The one-dimensional soft-Coulomb model of H₄⁺

Three electrons on a continuous line repel by w(r) = 1/√(r² + 2.25), in atomic units. Fixed nuclei of charges 1, 1, 1 and 1 at x = −3.25, −1.75, 1.25 and 3.25 attract each with v(x) = −1/√((x + 3.25)² + 2.25) − 1/√((x + 1.75)² + 2.25) − 1/√((x − 1.25)² + 2.25) − 1/√((x − 3.25)² + 2.25). E is the lowest doublet, and E′ the lowest quartet. Nuclear repulsion is not included.

Bounds, including those on v, orbital energies and Onsager's cost, are rounded outwards (lower ones down, upper ones up). Gaps and the percentage recovered come from the printed numbers.

Cutting the line at ±14 with Neumann conditions can only lower E, and v ≥ −0.297 outside. With one, two or three electrons out there, their repulsion dropped and the rest bounded as below, the energy is at least −2.623 − 0.297 = −2.920, −1.500 − 2 × 0.297 = −2.094 or −3 × 0.297 = −0.891. So a lower bound for |x| < 14 holds on the whole line, up to −2.920.

At the nuclei, v(−3.25) = −2/3 − 1/√4.5 − 1/√22.5 − 1/√44.5 = −1.499, v(−1.75) = −1/√4.5 − 2/3 − 1/√11.25 − 1/√27.25 = −1.628, v(1.25) = −1/√22.5 − 1/√11.25 − 2/3 − 1/√6.25 = −1.576 and v(3.25) = −1/√44.5 − 1/√27.25 − 1/√6.25 − 2/3 = −1.408. Inside the cuts, orbitals 1 to 5 have energies of at least −1.500, −1.338, −1.083, −0.856, −0.654. Dropping w gives E ≥ −2 × 1.500 − 1.338 = −4.338.

Onsager: w is positive definite, so the three electrons with countercharges 0.6, 0.8, 0.8 and 0.6 at −3.25, −1.75, 1.25 and 3.25 have energy ≥ 0, self-terms included. In place of their repulsion, v becomes −0.4/√((x + 3.25)² + 2.25) − 0.2/√((x + 1.75)² + 2.25) − 0.2/√((x − 1.25)² + 2.25) − 0.4/√((x − 3.25)² + 2.25), at a cost of ½(3 + 0.6² + 0.8² + 0.8² + 0.6²)w(0) + 0.48w(1.5) + 0.48w(2) + 0.64w(3) + 0.48w(4.5) + 0.48w(5) + 0.36w(6.5) ≤ 2.523. The new levels inside the cuts give E ≥ −2 × 0.407 − 0.322 − 2.523 = −3.659, recovering 67% of w's effect (about 1.01).

A preliminary trial state gives E ≤ −3.33. Bazley's inequality w ≥ P[P(w + c)⁻¹P]⁻¹P − c holds for any projection P and shift c > 0. If P keeps the orbital products with energy under the cutoff −3.33 + 3c, all others stay at or above −3.33, and a finite matrix gives the bound. Projected singly, the pairs in the orbitals (1,1,2), even or odd under exchange, would trade means for harmonic means:
pair | number | ⟨w⟩ | 1/⟨1/(w + 0.1)⟩ − 0.1
(1,1) even | 1 | 0.444 | 0.395
(1,2) odd | 1.5 | 0.378 − 0.101 ≈ 0.277 | 0.254
(1,2) even | 0.5 | 0.378 + 0.101 ≈ 0.479 | 0.436
First order is about −4.338 + 0.444 + 1.5 × 0.277 + 0.5 × 0.479 ≈ −3.239. The cutoff −3.03 keeps 46 doublets and gives −3.335. The best trial state's main configurations in the first eight orbitals have these uncertified weights.
orbitals | energy | in that matrix's lowest state | in the best trial state
(1,1,2) | −2 × 1.500 − 1.338 = −4.338 | 0.8131 | 0.8081
(1,2,3) | −1.500 − 1.338 − 1.083 = −3.921 | 0.1103 | 0.1116
(1,1,4) | −2 × 1.500 − 0.856 = −3.856 | 0.0478 | 0.0491
(1,1,3) | −2 × 1.500 − 1.083 = −4.083 | 0.0156 | 0.0155
(1,3,4) | −1.500 − 1.083 − 0.856 = −3.439 | 0.0034 | 0.0035
(2,3,3) | −1.338 − 2 × 1.083 = −3.504 | 0.0029 | 0.0032
(1,2,5) | −1.500 − 1.338 − 0.654 = −3.492 | 0.0025 | 0.0028
all others | – | 0.0044 | 0.0062

Rayleigh–Ritz with walls at ±14 gives upper bounds, and gaps are relative to w's effect, 1.01.
c | cutoff | Neumann states | lower | upper | gap | time
0.1 | −3.03 | 46 | −3.3346 | −3.3308 | 0.38% | 50 ms
0.3 | −2.43 | 138 | −3.33324 | −3.33242 | 0.081% | 60 ms
0.5 | −1.83 | 333 | −3.33287 | −3.33259 | 0.028% | 0.11 s
1 | −0.33 | 1278 | −3.332705 | −3.332665 | 0.0040% | 1.4 s
At the fixed cutoff −1.83, c = 0.025 gives −3.33324, c = 0.25 gives −3.33298, c = 0.5 gives −3.33287 and c = 0.55 gives only the omitted states' −1.83 − 3 × 0.55 = −3.48. Altogether −3.332705 ≤ E ≤ −3.332665.

The same method encloses the other state.
state | bound without w (inside the cuts) | main orbitals and weight | lower | upper | minus E
lowest quartet | −3.921 | (1,2,3), 90% | −3.119649 | −3.119634 | [0.213016, 0.213071]

Moving the four nuclei gives:
spacings | nuclear repulsion | that plus E | E′ − E
0.5, 2, 1 | 2.4909 | [−1.42046, −1.42019] | [0.45387, 0.45428]
1, 2.5, 1.5 | 2.0574 | [−1.54576, −1.54558] | [0.31507, 0.31536]
1.5, 3, 2 | 1.72183702 | [−1.610868, −1.610827] | [0.213016, 0.213071]
2, 3.5, 2.5 | 1.4656 | [−1.63412, −1.63392] | [0.14170, 0.14202]
3, 4.5, 3.5 | 1.1153 | [−1.61047, −1.61022] | [0.05940, 0.05970]
So along this path the total has a local minimum between (1.5, 3, 2) and (3, 4.5, 3.5).